Slowest relaxation of a stirred mixture of 3 species

N particles react by
2A ⇌ A + B, k = 1 forward, 3 back
A + B ⇌ B + C, k = 2 forward, 3 back
A + B ⇌ 2C, k = 4 forward, 3 back
A + C ⇌ 2B, k = 2 forward, 12 back
2B ⇌ 2C, k = 8 forward, 2 back
B + C ⇌ 2C, k = 4 forward, 2 back
at rates k·nn′/N, or k·n(n − 1)/N for like reactants. Bound the master equation's least nonzero decay rate Δ, over all compositions, as N → ∞.

All bounds are rounded outwards (lower ones down, upper ones up). The percentage width comes from the printed bounds.

Write dp/dt = −Hp/N. Detailed balance holds at A:B:C = 3:1:2, so H is similar to a sum of positive terms hᵢⱼ, one for each pair of particles. Two particles: H = [[2,−3,0,0,0,0], [−2,9,0,0,−3,−6], [0,0,2,−24,0,0], [0,0,−2,40,0,−4], [0,−2,0,0,7,−4], [0,−4,0,−16,−4,14]] on AA,AB,AC,BB,BC,CC. So a pair term has norm at most 43.417.

Upper bounds. The fractions obey a′ = −a² − 3ab − 2ac + 12b² + 3bc + 3c², b′ = a² − 7ab + 4ac − 40b² − 4bc + 9c², c′ = 10ab − 2ac + 28b² + bc − 12c². Near an equilibrium, linear observables are eigenfunctions up to an error of order 1/√N, so each nonzero eigenvalue x of the linearized dynamics is at least Δ. Its matrix is minus the Jacobian. For example, by composition A:B:C,
3:1:2 has [[13,−21,−9], [−7,109,−44], [−6,−88,53]]/6, x(6x² − 175x + 635) = 0, so Δ ≤ 4.247.

Lower bounds. H² sums products of pair terms that coincide (≥ 0), share one particle (T) or are disjoint (R ≥ 0). If T + tR ≥ κH for n particles and some fixed t, averaging over the n-subsets of N particles gives T + tR(n − 3)/(N − 3) ≥ κH(N − 2)/(n − 2). For large N the left side is at most H², so Δ ≥ κ/(n − 2). For n = 3, κ is the least generalized eigenvalue away from the zero mode. On the class of connected states on which H acts:
AAA,AAB,AAC,ABB,ABC,ACC,BBB,BBC,BCC,CCC: H = [[6,−6,0,0,0,0,0,0,0,0], [−6,20,0,−6,−3,−6,0,0,0,0], [0,0,6,−24,−3,0,0,0,0,0], [0,−2,−4,58,0,−4,0,−6,−6,0], [0,−4,−2,0,18,−4,−72,0,−6,−18], [0,−8,0,−16,−4,18,0,−24,0,0], [0,0,0,0,−2,0,120,0,−4,0], [0,0,0,−4,0,−4,0,54,−4,−12], [0,0,0,−8,−2,0,−48,−8,28,−12], [0,0,0,0,−4,0,0,−16,−8,42]], T = [[42,−90,0,36,9,18,0,0,0,0], [−90,264,30,−402,−66,−66,216,162,36,54], [0,60,24,−528,−39,12,216,144,144,0], [12,−134,−88,1662,30,−52,0,−480,−366,144], [12,−88,−26,120,346,−48,−6624,336,108,−630], [24,−88,8,−208,−48,144,288,−624,216,72], [0,8,4,0,−184,8,9600,0,−364,84], [0,36,16,−320,56,−104,0,1406,−168,−456], [0,16,32,−488,36,72,−4368,−336,722,−492], [0,16,0,128,−140,16,672,−608,−328,1224]], κ = −1.960
That proves nothing.

Lower bounds on Δ as n grows. Knabe's version uses only the n-particle gap ε and the pair term's norm, and the other columns are κ/(n − 2):
n | largest matrix | gap ε of H ≥ | Knabe (ε − 43.417)/(n − 2) | t = 0 | t = 1 | t = 100 | seconds
3 | 10 | 3.97 | none | fails (≈ −2.0) | fails (≈ −2.0) | fails (≈ −2.0) | 0.02
4 | 15 | 7.957 | none | 0.147 | 1.19 | 4.07 | 0.03
5 | 21 | 12.64 | none | 0.946 | 2.58 | 4.180 | 0.03
7 | 36 | 21.99 | none | 1.62 | 3.03 | 4.217 | 0.04
10 | 66 | 35.04 | none | 2.01 | 3.39 | 4.230 | 0.05
15 | 136 | 56.44 | 1.00 | 2.28 | 3.68 | 4.2376 | 0.1
25 | 351 | 99.02 | 2.41 | 2.43 | 3.91 | 4.2419 | 0.7

So 4.2419 ≤ Δ ≤ 4.247, a width of 0.12% of the upper bound. A worst state (uncertified) at n = 25, t = 100 has mean composition 50:17:33%, against 50:17:33% for the best equilibrium above.